Relaxation rate of a birth–death process with self-repressed production

A count n = 0, 1, 2, … rises by one at rate b(n) = 40/(n + 3) (self-repressed production) and falls by one at rate d(n) = 3n + 4n/(n + 1) (decay + Michaelis–Menten removal). Bound the generator's gap Δ, with no cut-off on n.

Bounds are rounded outwards (lower ones down, upper ones up), and the constant B in Hardy's inequality is rounded up. Percentages come from the printed bounds.

For any observable f, the differences f(n+1) − f(n) decay under a tridiagonal matrix whose row n is −d(n), a(n) = b(n) + d(n+1), −b(n+1). Constants drop out, so its lowest level is Δ. A positive trial vector with successive ratios v(n) gives Chen's Barta-type bound Δ ≥ inf κ(n), κ = a(n) − d(n)/v(n−1) − b(n+1)v(n).
With v = 1, κ = (3n⁴ + 30n³ + 149n² + 298n + 200)/[(n + 4)(n + 2)(n + 1)(n + 3)], and runs 25/3, 17/3, 14/3, 4.15, 3.85, 230/63, …. Its infimum is the limit n → ∞, so Δ ≥ 3.
With v = 6/5, κ = (3n⁵ + 52n⁴ + 273n³ + 860n² + 1428n + 912)/[6(n + 4)(n + 2)(n + 1)(n + 3)], and runs 19/3, 4.9, 43/9, 5.01, 113/21, 5.82, …. Its least value is at n = 2, so Δ ≥ 43/9.

From π(n+1)/π(n) = b(n)/d(n+1), the equilibrium π runs 0.0995, 0.2652, 0.3060, 0.2040, 0.0895, 0.0279, 0.0065, …, with median 2. Hardy's inequality gives Δ ≥ 1/(4B), where B is the largest product of a tail's probability and the resistance Σ1/(πb) between it and the median. From the unrounded π, the largest on each side are 0.3647 × 0.3770 for n ≤ 1 and 0.1253 × 1.144 for n ≥ 4. So Δ ≥ 1/(4 × 0.144) ≥ 1.73.

To force κ ≥ x, take p(n) = b(n+1)v(n) from the pivots p(n) = a(n) − x − b(n)d(n)/p(n−1):
n | b | d | a | p at x = 5, rounded down | at 5.2, up
0 | 40/3 | 0 | 55/3 | 13.3 | 13.2
1 | 10 | 5 | 56/3 | 9.9 | 9.68
2 | 8 | 26/3 | 20 | 7.99 | 7.64
3 | 20/3 | 12 | 328/15 | 6.85 | 6.2
4 | 40/7 | 15.2 | 505/21 | 6.36 | 4.84
5 | 5 | 55/3 | 185/7 | – | 2.29
6 | 40/9 | 150/7 | 521/18 | – | −17.8
As p(4) ≥ (5/4)b(5), continue with v = 5/4. Then κ(5 + j) − 5 ≥ (3j⁵ + 99j⁴ + 1221j³ + 7039j² + 18798j + 18240)/[5(j + 9)(j + 8)(j + 7)(j + 6)] ≥ 0, so Δ ≥ 5. The pivot −17.8 shows that a finite block has a level at or below 5.2, so Δ ≤ 5.2.

The same two tests, with x optimized:
pivots kept | tail v | Δ ≥ | Δ ≤ | width over the best upper bound | seconds
2 | 8/7 | 4.79 | 11.5 | 131% | 0.2
3 | 6/5 | 5.00 | 8.03 | 59% | 0.2
5 | 9/8 | 5.1031 | 5.57 | 9.1% | 0.2
6 | 10/9 | 5.1067 | 5.25 | 2.8% | 0.3
8 | 11/10 | 5.10864 | 5.1149 | 0.12% | 0.3
9 | 11/10 | 5.10876 | 5.10968 | 0.018% | 0.2
11 | 11/10 | 5.10879 | 5.10881 | <0.001% | 0.2

So 5.10879 ≤ Δ ≤ 5.10881, a width of under 0.001% of the upper bound. Hardy reaches 34% of that bound, and v = 6/5 reaches 94%. The test function n has ⟨b⟩/Var n ≈ 8.472/1.616, about 1.03 times that bound (uncertified).